Frustrating spins 1 on a 7-site fragment of the triangular lattice

All 7 sites have spin s = 1. H = Σ J Sᵢ·Sⱼ over 8 bonds:
J = 1 on 1–2, 2–3, 3–4, 3–5, 5–6, 5–7
J = x on 4–5, 6–7
As x rises from 0, bound the first point x* at which the ground state's total spin changes.

Bounds are rounded outwards (lower ones down, upper ones up), and the intercepts and slopes of the states' lines are rounded up. Percentages come from the printed bounds.

Write H = A + xB. For x ≤ 0, Lieb–Mattis applies to the sublattices {1,3,6,7} and {2,4,5}, of spins 4×1 = 4 and 3×1 = 3, so S = 1. Let E be the lowest energy with S = 1, and F that of the other 7 sectors. Certified diagonalization (<0.1 s) gives, at x = 0:
S | multiplets | energy ≥ | slope ⟨B⟩ ≤
0 | 36 | −7.599 | 1.901
1 | 91 | −8.235 | 1.863
2 | 105 | −7.704 | 1.469
3 | 84 | −6.620 | 1.210
4 | 49 | −4.777 | 1.315
The 3 sectors left out have energy ≥ −2.192.

Split B into solvable pieces:
  S₄·S₅ ≥ −1×(1 + 1) = −2
  S₆·S₇ ≥ −1×(1 + 1) = −2
So B ≥ −2 − 2 = −4. By Weyl, F ≥ −7.704 − 4x while E's state at x = 0 gives E ≤ −8.234 + 1.863x, so x* ≥ 0.53/5.863 ≥ 0.0903.

E and F are concave, so they lie above their chords and below their states' lines ⟨A⟩ + x⟨B⟩. The spin holds while one of E's lines is under F's chords, and has changed once one of F's lines is under E's chords. A coarse scan first finds the spin changed at x = 0.5, so start there.
x = 0.5: E ≥ −7.354 with line −8.146 + 1.585x, and F ≥ −7.369 (S = 0) with line −7.162 − 0.412x.
  −8.146 + 1.585x minus F's chord is −0.442 at 0 and 0.0155 at 0.5, so x* ≥ 0.5×0.442/0.4575 ≥ 0.483.
  −7.162 − 0.412x minus E's chord is 1.073 at 0 and −0.014 at 0.5, so x* ≤ 0.5×1.073/1.087 ≤ 0.494.
x = 0.49: E ≥ −7.3699 with line −8.1519 + 1.5961x, and F ≥ −7.3647 (S = 0) with line −7.1677 − 0.4017x.
  [0, 0.49] is safe: at worst, at 0.49, −7.369 < −7.365.
  −8.1519 + 1.5961x minus F's chord is −0.005111 at 0.49 and 0.01515 at 0.5, so x* ≥ 0.49 + 0.01×0.005111/0.020261 ≥ 0.4925.
  −7.1677 − 0.4017x minus E's chord is 0.005367 at 0.49 and −0.01455 at 0.5, so x* ≤ 0.49 + 0.01×0.005367/0.019917 ≤ 0.4927.

So 0.4925 ≤ x* ≤ 0.4927. The width is 0.041% of the lower end, and Weyl's bound reached 18% of that end. To first order in x, S = 2 would cross at (−7.704 + 8.235)/(1.863 − 1.469) ≈ 1.35. Classical spins start to cant near 0.500. Further diagonalization finds a ground state with S = 0 at x = 0.494, 0.5, 1 and 1.5; S = 1 at x = 2, 3, 5 and 10.